Entropy of the five-colouring problem on the quartz net

The infinite quartz net has sites A, B and C in each cell (x,y,z). The bonds are A–B, A–B(−1,0,0), A–C(−1,0,−1), A–C(0,−1,−1), B–C, B–C(0,−1,0) and their translates, where a bare letter means cell 0. Each site has one of the colours a, b, c, d, e, and δᵢⱼ is 1 for equal colours and 0 otherwise. The Boltzmann weight has a factor (1 − δᵢⱼ) for each bond. Z sums these weights on a box of N sites with free boundaries. Bound p = lim (ln Z)/N, the entropy per site.

Bounds are rounded outwards (lower ones down, upper ones up), and the gaps between them come from the printed numbers.

Label sublattices by z mod 2, and give the states a, b, c, d, e independent probabilities (1/2, 0, 0, 1/2, 0) on A₀, B₁ and C₀; (0, 1/3, 1/3, 0, 1/3) on A₁, B₀ and C₁, which breaks no exclusion. No state has an entropy above p, so p ≥ 0.8958.

Order the sites by z, then y, then x, then letter, and write the weight as a product of one factor W per site, which depends on that site and on a few earlier ones, its shield. Summing over the last site turns its W into a number R(shield), and so on backwards, so each site multiplies Z by between min R and max R. Moving a positive factor from some sites in one W to their translates in another leaves p unchanged, and can make R more even. Each site is numbered 0, and its shield 1, 2, … is the first k of its list, but always includes those before the semicolon, with which it interacts.
A: B(−1,0,0), C(−1,0,−1), C(0,−1,−1); C(0,−1,0), C(0,0,−1), C(1,−1,−1), C(1,−1,0), C(1,0,−1)
B: A, C(0,−1,0); C(0,0,−1), C(1,−1,−1), C(1,−1,0), C(1,0,−1), C(0,1,−1), C(−1,1,−1)
C: B; C(1,−1,0), C(0,1,−1), C(−1,1,−1), C(0,0,−1), C(1,0,−1), C(−1,0,0), C(2,−1,0)
Shield states are listed up to permuting the colours. States that break an exclusion within the shield cannot occur, and are left out.

With nothing moved, only the sites that interact with site 0 matter.
A: W = (1 − δ₀₁)(1 − δ₀₂)(1 − δ₀₃), so R(aaa) = 4, R(aab) = R(aba) = R(abb) = 3, R(abc) = 2.
B: W = (1 − δ₀₁)(1 − δ₀₂), so R(aa) = 4, R(ab) = 3.
C: W = (1 − δ₀₁), and R = 4 always.
Hence 2 × 3 × 4 ≤ e^(3p) ≤ 4 × 4 × 4, and 1.059 ≤ p ≤ 1.387.

At k = 2, move factors from 2,3 of A to 0,2 of C.
A: W = (1 − δ₀₁)(1 − δ₀₂)(1 − δ₀₃) · (3/4)^δ₂₃, so R(aaa) = R(aab) = R(aba) = 4×3/4 = 3, R(abb) = 3×3/4 = 9/4, R(abc) = 2.
B: W = (1 − δ₀₁)(1 − δ₀₂), so R(aa) = 4, R(ab) = 3.
C: W = (1 − δ₀₁) · (4/3)^δ₀₂, so R(aa) = 4, R(ab) = 4/3 + 3 = 13/3.
Hence 2 × 3 × 4 ≤ e^(3p) ≤ 3 × 4 × 13/3, and 1.059 ≤ p ≤ 1.318.

At k = 4, move factors from 1,2 of A to 0,3 of B; 1,3 of A to 0,4 of B; 2,3 of A to 0,2 of C and 1,2 of B to 0,4 of A.
A: W = (1 − δ₀₁)(1 − δ₀₂)(1 − δ₀₃) · (5/6)^(δ₁₂ + δ₁₃ + δ₂₃) · (4/3)^δ₀₄, so R(aaaa) = 4×125/216 = 125/54, R(aaab) = 125/162 + 3×125/216 = 1625/648, R(aabc) = R(abac) = R(abbc) = 10/9 + 2×5/6 = 25/9, R(abca) = R(abcb) = R(abcc) = 2, R(abcd) = 4/3 + 1 = 7/3, and otherwise R = 5/2.
B: W = (1 − δ₀₁)(1 − δ₀₂) · (6/5)^(δ₀₃ + δ₀₄) · (3/4)^δ₁₂, so R(aaab) = R(aaba) = 63/20, R(aabb) = 333/100, R(aabc) = 33/10, R(abac) = R(abbc) = R(abca) = R(abcb) = 16/5, R(abcc) = 36/25 + 2 = 86/25, R(abcd) = 17/5, and otherwise R = 3.
C: W = (1 − δ₀₁) · (6/5)^δ₀₂, so R(aaaa) = R(aaab) = R(aaba) = R(aabb) = R(aabc) = 4, and otherwise R = 21/5.
Hence 2 × 3 × 4 ≤ e^(3p) ≤ 25/9 × 86/25 × 21/5, and 1.059 ≤ p ≤ 1.231.

Next, arbitrary moved factors are optimized for each side separately, the lower one by a local search. The upper bound is then the Markov entropy decomposition, which replaces the entropy per site by that of a site given its shield. Gaps are relative to Δ ≈ 1.16, the midpoint of the best bounds.
k | shield states | p ≥ | p ≤ | gap/Δ | time
1 | 8 | 1.059 | 1.387 | 28% | 0.04 s
2 | 9 | 1.059 | 1.318 | 22% | 0.04 s
3 | 15 | 1.059 | 1.316 | 22% | 0.05 s
4 | 45 | 1.059 | 1.208 | 13% | 0.06 s
5 | 156 | 1.124 | 1.202 | 6.7% | 0.1 s
6 | 606 | 1.140 | 1.195 | 4.7% | 0.2 s
7 | 2,565 | 1.145 | 1.184 | 3.4% | 0.5 s
8 | 11,535 | 1.148 | 1.180 | 2.8% | 5 s

Adding C(0,0,−1) for A, C(1,−1,0) for B and C(0,0,−1) for C at k = 5 divides the gap by 1.9. The Bethe approximation, 1.1632, is not excluded by the bounds. At k = 5, the upper bound is 1.387 with nothing moved, no better with one-site factors, 1.219 with pairs and 1.202 with triples, as with all factors.